Is the CCSD density matrix that of any state? 2H-1,2,3-triazole (C₂H₃N₃) with C–H at 1.6 Å, (10e, 9o)

The model geometry is planar C2v, with these bond lengths in Å: C1–C2 1.40; C1–N3, C2–N1 1.32; N1–N2, N2–N3 1.31; C1–H1, C2–H2 1.07; N2–H3 1.01. Angles: N3–N2–N1 115°, H2–C2–N1 122°. From there C1–H1 and C2–H2 are set to 1.6 Å, the pieces moving rigidly. H is the Coulomb Hamiltonian of 10 electrons in the 9 natural orbitals of a ¹A₁ CASSCF/6-31G solution, with 13 inner orbitals (8 a₁, 5 b₂) kept full. This finite model is defined by its integrals in double precision, and its lower bounds say nothing about the continuum.

Orbitals (C2v labels; main atomic weights):
1 (b₁): π(N–N); N2 2p 73%, N1/N3 2p 27%
2 (b₁): π(C1–C2); C 2p 82%, N1/N3 2p 12%
3 (a₁): σ(C–H); H1/H2 1s 44%, C 2p 42%
4 (b₂): σ(C–H); H1/H2 1s 47%, C 2p 35%
5 (a₂): π(C–N); N1/N3 2p 77%, C 2p 23%
6 (b₁): π*(C–N, N–N); N1/N3 2p 61%, N2 2p 20%
7 (a₁): σ*(C–H); H1/H2 1s 55%, C 2p 29%
8 (b₂): σ*(C–H); H1/H2 1s 53%, C 2p 28%
9 (a₂): π*(C–C, C–N); C 2p 77%, N1/N3 2p 23%

The determinant Φ with occupations |222220000⟩ lies at −240.4507 hartree. E is H's lowest singlet eigenvalue, in millihartree (mEh) from there, and −E will be called the correlation energy. Which positivity conditions do the CCSD moments break, and does that take the CCSD energy below E?

Energy bounds are rounded outwards (lower ones down, upper ones up), and the Hartree–Fock, MP2, CCSD and CCSD(T) energies towards E. The bounds' gaps, and the percentages that follow, come from the printed numbers.

⟨H⟩ is linear in the one- and two-electron density matrices (the moments), so its minimum under conditions that every state obeys is a lower bound, here certified in interval arithmetic. The minimizing moments are called the optimum. With annihilators a, occupations n = a†a and their total N, ⟨B†B⟩ ≥ 0 for any linear combination B of monomials aa (D), a†a† (Q) or a†a (G). For aaa (T1) or a†aa (T2), the three-electron terms cancel in ⟨B†B + BB†⟩ ≥ 0. The moments are spin-invariant, and obey the sum rules ⟨X(N − 10)⟩ = ⟨XS_z⟩ = 0 for X = 1 or a†a.

Full CI (1,368 ¹A₁ functions) gives a state Ψ with the leading weights |222220000⟩ 0.837, |221120110⟩ 0.034, |222202000⟩ 0.027, |212211001⟩ 0.022, |202220002⟩ 0.011, |222020020⟩ 0.0094. Ψ proves E ≤ −147.189 and is numerically exact, so a lower bound's gap to that is its own slack. MP2, CCSD (iterated from the CISD amplitudes) and CCSD(T) are floating-point values for the same H, on the restricted Hartree–Fock solution that Φ relaxes to. Its HOMO–LUMO gap is 0.58 hartree. In mEh from Φ, it lies at −0.106, MP2 at −90.071, CCSD at −146.387 and CCSD(T) at −146.996.

The CCSD moments are symmetrized matrix elements between its left (Λ) and right states. They obey the sum rules and give its energy, but since the two states differ, squares need not be positive. Like the optima, they are uncertified. In this selection, n with no arrow counts both spins, and S is an orbital's spin.
rounded mean of | Ψ | CCSD | DQG+T1+T2 | DQG
n₁ | 1.987 | 1.988 | 1.987 | 1.980
n₂ | 1.935 | 1.936 | 1.933 | 1.921
n₃ | 1.917 | 1.918 | 1.917 | 1.912
n₄ | 1.913 | 1.913 | 1.912 | 1.905
n₅ | 1.901 | 1.901 | 1.899 | 1.887
n₆ | 0.106 | 0.105 | 0.107 | 0.113
n₇ | 0.086 | 0.086 | 0.087 | 0.105
n₈ | 0.083 | 0.083 | 0.084 | 0.091
n₉ | 0.072 | 0.070 | 0.073 | 0.086
a†₆↑a†₆↓a₅↓a₅↑ | −0.168 | −0.169 | −0.168 | −0.182
a†₉↑a†₉↓a₂↓a₂↑ | −0.111 | −0.113 | −0.111 | −0.125
a†₇↑a†₇↓a₃↓a₃↑ | −0.101 | −0.101 | −0.102 | −0.113
S₃·S₄ | −0.028 | −0.029 | −0.028 | −0.027
S₆·S₉ | −0.013 | −0.014 | −0.014 | −0.006

An eigenvalue is the least value of a condition's mean square over B with coefficients of norm 1. For the CCSD moments:
condition | eigenvalue | its operator B
D | −0.00028 | 0.83 a₉↓a₉↑ − 0.41 a₈↓a₈↑ − 0.31 a₇↓a₇↑ − 0.18 a₆↓a₆↑ + …
Q | −0.00038 | 0.66 a†₂↑a†₅↓ − 0.66 a†₂↓a†₅↑ − 0.22 a†₃↑a†₄↓ + 0.22 a†₃↓a†₄↑ + …
G | −0.00051 | 0.54 a†₂↑a₉↑ + 0.54 a†₂↓a₉↓ − 0.32 a†₃↑a₈↑ − 0.32 a†₃↓a₈↓ − 0.32 a†₄↑a₇↑ + …
T1 | −0.00028 | 0.73 a₉↑a₆↓a₁↑ − 0.56 a₉↓a₆↑a₁↑ − 0.24 a₉↓a₉↑a₅↑ − 0.17 a₉↑a₆↑a₁↓ + 0.14 a₉↑a₆↓a₂↑ + …
T2 | −0.00067 | 0.34 n₈↑a₄↑ + 0.31 n₇↓a₄↑ + 0.30 n₈↓a₄↑ + 0.30 n₇↑a₄↑ + 0.27 a†₇↑a₈↑a₃↑ + …

CCSD violates D, for example on orbitals 1 [π(N–N)], 2 [π(C1–C2)], 5 [π(C–N)], 6 [π*(C–N, N–N)] and 9 [π*(C–C, C–N)]. Take B₁ = a₅↑a₁↑, B₂ = a₅↑a₂↑ and B₃ = a₉↑a₆↑.
rounded mean of | Ψ | CCSD
B₁†B₁ = n₁↑n₅↑ | 0.94448 | 0.94495
B₂†B₂ = n₂↑n₅↑ | 0.92125 | 0.92060
B₃†B₃ = n₆↑n₉↑ | 0.00423 | 0.00264
B₁†B₂ = n₅↑a†₁↑a₂↑ | −0.00093 | −0.00121
B₁†B₃ = a†₁↑a†₅↑a₉↑a₆↑ | 0.01893 | 0.01773
B₂†B₃ = a†₂↑a†₅↑a₉↑a₆↑ | −0.04670 | −0.04669
For B = B₁ − 3B₂ − 54B₃, the last column gives ⟨B†B⟩ = 0.94495 + 9×0.92060 + 2916×0.00264 + 6×0.00121 − 108×0.01773 − 324×0.04669 = −0.10655, against 4.40075 in Ψ.

CCSD violates Q, for example on orbitals 2 [π(C1–C2)], 5 [π(C–N)] and 9 [π*(C–C, C–N)]. Take B₁ = a†₉↑a†₉↓, B₂ = a†₅↑a†₅↓ and B₃ = a†₂↑a†₂↓.
rounded mean of | Ψ | CCSD
B₁†B₁ = (1−n₉↑)(1−n₉↓) = 1 − n₉↑ − n₉↓ + n₉↑n₉↓ | 0.94543 | 0.94602
B₂†B₂ = (1−n₅↑)(1−n₅↓) = 1 − n₅↑ − n₅↓ + n₅↑n₅↓ | 0.03396 | 0.03340
B₃†B₃ = (1−n₂↑)(1−n₂↓) = 1 − n₂↑ − n₂↓ + n₂↑n₂↓ | 0.01572 | 0.01514
B₁†B₂ = a₉↓a₉↑a†₅↑a†₅↓ = a†₅↑a†₅↓a₉↓a₉↑ | −0.05583 | −0.05321
B₁†B₃ = a₉↓a₉↑a†₂↑a†₂↓ = a†₂↑a†₂↓a₉↓a₉↑ | −0.11120 | −0.11274
B₂†B₃ = a₅↓a₅↑a†₂↑a†₂↓ = a†₂↑a†₂↓a₅↓a₅↑ | 0.01408 | 0.01403
For B = B₁ − 2B₂ + 9B₃, the last column gives ⟨B†B⟩ = 0.94602 + 4×0.03340 + 81×0.01514 + 4×0.05321 − 18×0.11274 − 36×0.01403 = −0.01560, against 0.06943 in Ψ.

CCSD violates T1, for example on orbitals 1 [π(N–N)], 2 [π(C1–C2)], 5 [π(C–N)], 6 [π*(C–N, N–N)] and 9 [π*(C–C, C–N)]. Take B₁ = a₅↑a₂↑a₁↑ and B₂ = a₉↑a₆↑a₁↑ (braces are anticommutators).
rounded mean of | Ψ | CCSD
{B₁†, B₁} = n₁↑n₂↑n₅↑ + (1−n₁↑)(1−n₂↑)(1−n₅↑) = 1 − n₁↑ − n₂↑ − n₅↑ + n₁↑n₂↑ + n₁↑n₅↑ + n₂↑n₅↑ | 0.91556 | 0.91500
{B₂†, B₂} = n₁↑n₆↑n₉↑ + (1−n₁↑)(1−n₆↑)(1−n₉↑) | 0.00367 | 0.00230
{B₁†, B₂} = [n₁↑ + (1−n₁↑)]a†₂↑a†₅↑a₉↑a₆↑ = a†₂↑a†₅↑a₉↑a₆↑ | −0.04670 | −0.04669
In the last column the cross term's size exceeds the Cauchy–Schwarz limit √(0.91500×0.00230) = 0.04587. For B = B₁ + 18B₂, ⟨B†B + BB†⟩ = 0.91500 + 324×0.00230 − 36×0.04669 = −0.02064, against 0.42344 in Ψ.

The lower bounds L are:
conditions | L | gap over −E | seconds
DQ | −1304.158 | 786% | 0.2
DQG | −163.621 | 11% | 0.2
DQG+T1 | −153.364 | 4.2% | 0.7
DQG+T1+T2 | −147.863 | 0.46% | 4.6
Each comes with an identity ⟨H⟩ − L = a sum of squares, which holds for any moments that obey the sum rules. Split by condition, the certificates found give, in mEh:
certificate | moments | D | Q | G | T1 | T2 | rounding | ⟨H⟩ − L
DQ | Ψ | 333.313 | 823.655 | – | – | – | 0.001 | 1156.969
DQ | CCSD | 333.355 | 824.417 | – | – | – | −0.001 | 1157.771
DQG | Ψ | 1.231 | 3.662 | 11.538 | – | – | 0.001 | 16.432
DQG | CCSD | 1.159 | 3.708 | 12.367 | – | – | 0.000 | 17.234
DQG+T1 | Ψ | 0.023 | 0.433 | 2.340 | 3.379 | – | 0.000 | 6.175
DQG+T1 | CCSD | 0.017 | 0.364 | 3.056 | 3.540 | – | 0.000 | 6.977
DQG+T1+T2 | Ψ | 0.012 | 0.032 | 0.199 | 0.037 | 0.392 | 0.002 | 0.674
DQG+T1+T2 | CCSD | −0.004 | 0.042 | 0.481 | 0.038 | 0.918 | 0.001 | 1.476

CCSD is at least 0.802 mEh above E (about 0.54% of −E), although no state has its moments. CCSD(T) is at least 0.193 mEh above E (about 0.13% of −E). MP2 is at least 57.118 mEh above E (about 39% of −E).